A ground-state bootstrap for a spin-½ chain with XZX, XZ, ZX and X terms

Each site n ∈ ℤ has a spin ½, with Pauli matrices Xₙ, Yₙ, Zₙ, and

H = Σₙ [−XₙZₙ₊₁Xₙ₊₂ − XₙZₙ₊₁ − ZₙXₙ₊₁ − 0.5 Xₙ].

Without a trial state, bound ⟨Xₙ⟩ and the energy per site, e, in every translation-invariant ground state.

Bounds are rounded outwards (lower ones down, upper ones up). Widths and percentages come from the printed bounds.

A ground state is stationary and no local operator A can lower its energy, so ⟨[H, A]⟩ = 0 and ⟨A†[H, A]⟩ ≥ 0. Here

[H, Xₙ] = 2i(−Xₙ₋₁Yₙ − YₙXₙ₊₁ − Xₙ₋₁YₙXₙ₊₁),
[H, Yₙ] = 2i(−0.5Zₙ + Xₙ₋₁Xₙ − Zₙ₋₁Zₙ + XₙXₙ₊₁ − ZₙZₙ₊₁ − Xₙ₋₂Zₙ₋₁Zₙ + Xₙ₋₁XₙXₙ₊₁ − ZₙZₙ₊₁Xₙ₊₂),
[H, Zₙ] = 2i(0.5Yₙ + Zₙ₋₁Yₙ + YₙZₙ₊₁ + Xₙ₋₂Zₙ₋₁Yₙ + YₙZₙ₊₁Xₙ₊₂).

A semidefinite program over locally translation-invariant density matrices on four spins gives only ⟨Xₙ⟩ ≥ −1. Each line adds one equation, or the real part of one inequality, rescaled and with its strings translated to the origin. It was picked for its gain and brevity, from up to 12 violated ones tried at that step. Its value at the previous optimum and the program's new bound follow.
- A = 2X₂ − iY₂ + iX₁Y₂: ⟨5X₁ − 2Z₁ − X₁X₂ + 9X₁Z₂ + 5Z₁X₂ − 2X₁X₂Z₃ + 7X₁Z₂X₃ − 2X₁X₂Z₃X₄⟩ ≥ 4 (was −6.00), and now ⟨Xₙ⟩ ≥ −0.601.
- A = X₁Y₂: ⟨2X₁ + 2X₁X₂ − X₁Z₂ + 2X₁X₂X₃ − 2X₁Y₂Y₃ − 2X₁Z₂Z₃ − 2X₁Z₂Z₃X₄⟩ = 0 (was −1.38), and now ⟨Xₙ⟩ ≥ −0.512.
- A = Y₁: ⟨Z₁ − 4X₁X₂ + 4Z₁Z₂ − 2X₁X₂X₃ + 2X₁Z₂Z₃ + 2Z₁Z₂X₃⟩ = 0 (was −1.33), and now ⟨Xₙ⟩ ≥ −0.452.
- A = X₁Y₂X₃: ⟨2X₁ + 4X₁X₂ − X₁Z₂X₃ − 4X₁Y₂Y₃X₄⟩ = 0 (was −0.74), and now ⟨Xₙ⟩ ≥ −0.429.

Starting afresh from ⟨Xₙ⟩ ≤ 1:
- A = X₁Y₂X₃: ⟨2X₁ + 4X₁X₂ − X₁Z₂X₃ − 4X₁Y₂Y₃X₄⟩ = 0 (was 6.00), and now ⟨Xₙ⟩ ≤ 0.657.
- A = Y₁X₂: ⟨2X₁ + 2X₁X₂ − Z₁X₂ + 2X₁X₂X₃ − 2Y₁Y₂X₃ − 2Z₁Z₂X₃ − 2X₁Z₂Z₃X₄⟩ = 0 (was 1.18), and now ⟨Xₙ⟩ ≤ 0.648.
- A = Y₁: ⟨Z₁ − 4X₁X₂ + 4Z₁Z₂ − 2X₁X₂X₃ + 2X₁Z₂Z₃ + 2Z₁Z₂X₃⟩ = 0 (was 0.77), and now ⟨Xₙ⟩ ≤ 0.641.
- A = Z₁Y₂: ⟨2Z₁ − Y₁Y₂ + Z₁Z₂ + 2X₁Z₃ − 2Z₁X₂X₃ − 2Z₁Y₂Y₃ + 2Z₁Z₂Z₃ − 2X₁Z₂Y₃Y₄ + 2Z₁Z₂Z₃X₄⟩ = 0 (was −0.42), and now ⟨Xₙ⟩ ≤ 0.637.

Starting afresh from e ≤ 1.643:
- A = Y₁ − iX₁X₂: ⟨3X₁ − 8X₁Z₂ + 4Y₁Y₂ − 8Z₁X₂ + 4X₁X₃ − 10X₁Z₂X₃ + 4Y₁Y₂X₃⟩ ≤ −4 (was 22.03), and now e ≤ 0.234.
- A = 2X₁ − iY₁ + iY₁X₂: ⟨5X₁ − 2Z₁ − X₁X₂ + 5X₁Z₂ + 9Z₁X₂ + 7X₁Z₂X₃ − 2Z₁X₂X₃ − 2X₁Z₂X₃X₄⟩ ≥ 4 (was −1.95), and now e ≤ −0.073.
- A = X₁Y₂ + 2iX₁Z₂: ⟨5X₁ − 8Z₁ + 22X₁Z₂ − 6Z₁X₂ + 4X₁Z₂X₃⟩ ≥ 4 (was −17.72), and now e ≤ −0.173.

The state may be averaged over complex conjugation and over the Pauli strings that commute with H, which settles many equations. With the remaining ones that fit the window (for single strings A within it), and the inequalities of all A on k adjacent spins, the bounds are as follows. Widths are those of e, relative to the estimate |e| ≈ 2.19251 from the trial state below.

spins | k | equations | ⟨Xₙ⟩ | e | width / |e| | time
3 | 1 | 1 | −0.576 to 0.786 | −2.306 to 0.173 | 113% | 0.08 s
4 | 2 | 6 | −0.312 to 0.636 | −2.201 to −0.507 | 77% | 0.2 s
5 | 3 | 28 | 0.6236 to 0.6264 | −2.19310 to −2.1895 | 0.16% | 2 s
6 | 3 | 120 | 0.6240 to 0.6251 | −2.1931 to −2.1916 | 0.068% | 42 s

A matrix-product state of bond dimension 16 has ⟨Xₙ⟩ = 0.6248 and proves e ≤ −2.19251. On five spins:

conditions | ⟨Xₙ⟩
equations only | −0.609 to 0.6264
equations, k = 1 | −0.399 to 0.6264
equations, k = 2 | −0.225 to 0.6264
equations, k = 3 | 0.6236 to 0.6264
e ≤ −2.19251 only | 0.612 to 0.636
equations, k = 3, e ≤ −2.19251 | 0.6236 to 0.6251

The interval from commutators, of width 0.0028, is 8.6 times narrower than the one from the trial energy, of width 0.024. On five spins positivity alone gives e ≥ −2.19310, and commutators add nothing to these digits. Without a trial state, the best bounds are 0.6240 ≤ ⟨Xₙ⟩ ≤ 0.6251 and −2.19310 ≤ e ≤ −2.1916. They come from the first table's row for six spins. The programs' certificates are not printed.